Ising model on the bcc lattice, with J₁, J₂, J₃, J₄, J₅ and J₇

The infinite bcc lattice consists of the integer points (x, y, z) with all three coordinates even or all odd, with metric R² = x² + y² + z². Each site has a spin σ = ±1, and H = Σ J σᵢσⱼ, counting each pair once, with couplings labelled by symmetry class.

class | R² | example | pairs per site
1 | 3 | (0,0,0) to (1,1,1) | 4
2 | 4 | (0,0,0) to (2,0,0) | 3
3 | 8 | (0,0,0) to (2,2,0) | 6
4 | 11 | (0,0,0) to (3,1,1) | 12
5 | 12 | (0,0,0) to (2,2,2) | 4
7 | 19 | (0,0,0) to (3,3,1) | 12

Bound the ground-state energy per site, E₀, for (J₁, J₂, J₃, J₄, J₅, J₇) = (3, −1, −1, −1, −1, 1) and (6, 2, 1, −2, 1, 1).

With spatial averages C = ⟨σᵢσⱼ⟩, the energy per site is E = 4J₁C₁ + 3J₂C₂ + 6J₃C₃ + 12J₄C₄ + 4J₅C₅ + 12J₇C₇. An inequality that holds in every state of a small cluster can be averaged over all the cluster's symmetry images. That makes it a linear constraint on these moments in any configuration, periodic or not. Below, a, b, c, … are the values on a cluster's sites, in order, and brackets give the classes of their pairs. Each step adds a constraint that the last optimum violates, and minimizes E again. The steps were picked from a wider search, with the final certificate known.

For (3, −1, −1, −1, −1, 1), E = 12C₁ − 3C₂ − 6C₃ − 12C₄ − 4C₅ + 12C₇. Term by term, E ≥ −49 at the moments (C₁, C₂, C₃, C₄, C₅, C₇) = (−1, 1, 1, 1, 1, −1).
On the right triangle a (−2,0,0), b (0,2,0), c (1,1,1) [bc in class 1; ab in 3; ac in 4], ⟨(b+c−a)²⟩ = 3 + 2C₁ − 2C₃ − 2C₄ ≥ 1, as the sum is odd, so L₁ = 1 + C₁ − C₃ − C₄ ≥ 0. It was −2 at the last optimum; now linear programming gives E ≥ −37 at (−1, 1, −1, 1, 1, −1).
On the triangle a (−2,0,0), b (0,0,0), c (1,3,1) [ab in 2; bc in 4; ac in 7], (a−b+c)² ≥ 1 gives L₂ = 1 − C₂ − C₄ + C₇ ≥ 0. It was −2; now E ≥ −31 at (−1, −1, −1, 1, 1, −1).
On (0,0,0), (2,0,0), (1,1,1) [ac, bc in 1; ab in 2], (a+b+c)² ≥ 1 gives L₃ = 1 + 2C₁ + C₂ ≥ 0. It was −2; now E ≥ −25 at (−1, 1, 1, −1, 1, −1).
The certificate is E + 25 = 6L₁ + 6L₂ + 3L₃ + 4(1 − C₅) + 6(1 + C₇), in which no term is negative. From above, a search of periodic cells suggests σ = −1 only where x ≡ 0 mod 2 (2-site cell, B2 order). Per cell 8 of 8, 0 of 6, 0 of 12, 24 of 24, 0 of 8 and 24 of 24 pairs are antiparallel, which matches the optimum, so E₀ = −25.
Relative to the ordering energy (a uniformly random configuration’s energy minus this one’s), 25, the gap went 96%, 48%, 24%, 0, and dropping one constraint reopens it to 24% (L₁), 48% (L₂) or 24% (L₃). For general couplings the multipliers are −6J₃ on L₁, 6J₃ − 12J₄ on L₂, 3J₂ + 6J₃ − 12J₄ on L₃, 4J₁ − 6J₂ − 6J₃ + 24J₄ on (1 + C₁), −4J₅ on (1 − C₅) and 12J₄ + 12J₇ − 6J₃ on (1 + C₇). Varying J₇ alone, the proof holds for J₇ ≥ 1/2.

For (6, 2, 1, −2, 1, 1), E = 24C₁ + 6C₂ + 6C₃ − 24C₄ + 4C₅ + 12C₇. With L₁ to L₃, E ≥ −52 at (0, −1, −1, 1, −1, −1).
On a (0,0,0), b (3,1,1), c (1,3,1), d (3,3,1), e (0,0,2), add these lines, whose means follow the arrows:
  ae − (bd + cd) → −C₂
  bc → C₃
  −(ab + ac + be + ce) → −4C₄
  ad + de → 2C₇
Over 2⁵ states the least sum is −2, so L₄ = 2 − C₂ + C₃ − 4C₄ + 2C₇ ≥ 0. It was −4; now E ≥ −28 at (−1, 1, −1, 1/2, −1, 1).
On a (1,1,−1), b (0,0,0), c (2,0,0), d (0,2,0), e (2,2,0), f (1,1,1), g (1,1,3), add:
  ab + ac + ad + ae + bf + cf + df + ef → 8C₁
  2af + bc + bd + ce + de → 6C₂
  be + cd → 2C₃
  −(bg + cg + dg + eg) → −4C₄
Over 2⁷ states the least sum is −4, so L₅ = 2 + 4C₁ + 3C₂ + C₃ − 2C₄ ≥ 0. It was −1, but (−1, 1, −1, 0, −1, 0) still reaches −28.
On a (−1,−1,−1), b (3,3,−1), c (0,0,0), d (2,2,0), e (1,1,1), f (2,0,2), g (0,2,2), k (3,−1,3), l (−1,3,3), add:
  8(ce + de + ef + eg) + ac + bd + fk + gl → 36C₁
  8(cd + cf + cg + df + dg + fg) → 48C₃
  4(ae + be + ek + el) → 16C₅
  5(ad + af + ag + bc + bf + bg + ck + cl + dk + dl + fl + gk) → 60C₇
Over 2⁹ states the least sum is −32, so L₆ = 8 + 9C₁ + 12C₃ + 4C₅ + 15C₇ ≥ 0. It was −17; now E ≥ −184/7 at (−13/14, 1, −8/21, 19/42, −1, 25/42).
On a (2,0,0), b (0,2,0), c (3,3,1), d (0,0,2), e (1,1,3), add:
  de → C₁
  ab − (ad + bd) → −C₃
  −(ac + ae + bc + be) → −4C₄
  ce → C₅
  cd → C₇
Over 2⁵ states the least sum is −2, so L₇ = 2 + C₁ − C₃ − 4C₄ + C₅ + C₇ ≥ 0. It was −16/21; now E ≥ −568/23 at (−45/46, 1, −8/23, 17/46, −7/23, 19/46).
On a (1,−1,−1), b (3,1,−1), c (0,0,0), d (2,0,0), e (0,2,0), f (1,−1,1), g (3,−1,1), k (1,1,1), l (0,0,2), m (2,2,2), add:
  4(ac + cf + ck + df + fl) + 2(ad + bd + dk + kl + km) → 30C₁
  2(af + cd + cl + fk) − 2(ce + fg) → 4C₂
  2(ak + dl) − 2(ag + de + el + gk) → −4C₃
  −(bc + fm) − 2(ae + be + bm + gl + gm) − 4(cg + ef) → −20C₄
  3(bf + cm) → 6C₅
  2(am + bl + eg) → 6C₇
Over 2¹⁰ states the least sum is −18, so L₈ = 9 + 15C₁ + 2C₂ − 2C₃ − 10C₄ + 3C₅ + 3C₇ ≥ 0. It was −146/23; now E ≥ −1484/75 at (−7/25, −67/225, 109/225, 53/225, 47/75, −23/25).
On a (1,−1,−1), b (3,1,−1), c (0,0,0), d (0,2,0), e (3,−1,1), f (0,0,2), g (2,2,2), add:
  2ac → 2C₁
  −(cd + cf) → −2C₂
  −(ab + ae + dg + fg) → −4C₃
  −(ad + af + bc + bg + ce + eg) → −6C₄
  2cg → 2C₅
  2ag + bf + de → 4C₇
Over 2⁷ states the least sum is −4, so L₉ = 2 + C₁ − C₂ − 2C₃ − 3C₄ + C₅ + 2C₇ ≥ 0. It was −196/225; now E ≥ −21812/1105 at (−329/1105, −59/1105, 1/65, 367/1105, 1/85, −409/1105).
The certificate is E + 21812/1105 = (12/5)L₄ + (2538/1105)L₅ + (316/1105)L₆ + (504/1105)L₇ + (864/1105)L₈ + (12/221)L₉. Take σ = −1 only at (0,0,0), (2,0,0), (−2,2,0), (0,2,0), (3,1,1), (1,3,1), (3,3,1), (−2,0,2), (0,0,2), (−2,2,2), (0,2,2), (1,−1,3), (1,1,3), (3,1,3), (−1,3,3), (1,1,5), with periods (4,4,0), (4,0,4), (0,4,4) (32-site cell). Per cell 84 of 128, 48 of 96, 96 of 192, 132 of 384, 64 of 128 and 252 of 384 pairs are antiparallel, and the moments are (−5/16, 0, 0, 5/16, 0, −5/16), so −21812/1105 ≤ E₀ ≤ −75/4. The gap, (12/5)·(1/8) + (2538/1105)·(1/8) + (316/1105)·(1/2) + (504/1105)·(1/8) + (864/1105)·(1/4) + (12/221)·(1/8) = 4373/4420, comes from L₄ = 1/8, L₅ = 1/8, L₆ = 1/2, L₇ = 1/8, L₈ = 1/4 and L₉ = 1/8. The search did not close it.
Relative to the ordering energy, 75/4, the gap went 177%, 49%, 49%, 40%, 32%, 5.5%, 5.3%, and dropping one constraint widens it to 28% (L₄), 42% (L₅), 44% (L₆), 7.2% (L₇), 32% (L₈) or 5.5% (L₉). The simpler choice of σ = −1 only where 3x + 8y − 3z ≡ 0, 2, 4, 6, 8, 10 mod 24 (12-site cell) has moments (−1/6, −1/9, 0, 5/18, 0, −7/18), so the certificate's nonzero terms are L₄ = 2/9, L₅ = 4/9, L₆ = 2/3, L₇ = 1/3, L₈ = 7/3 and L₉ = 1/3, and it lies (12/5)·(2/9) + (2538/1105)·(4/9) + (316/1105)·(2/3) + (504/1105)·(1/3) + (864/1105)·(7/3) + (12/221)·(1/3) = 4132/1105 above the lower bound.

The searches whose results were kept took 0.8 s, with candidate clusters and inequalities already listed.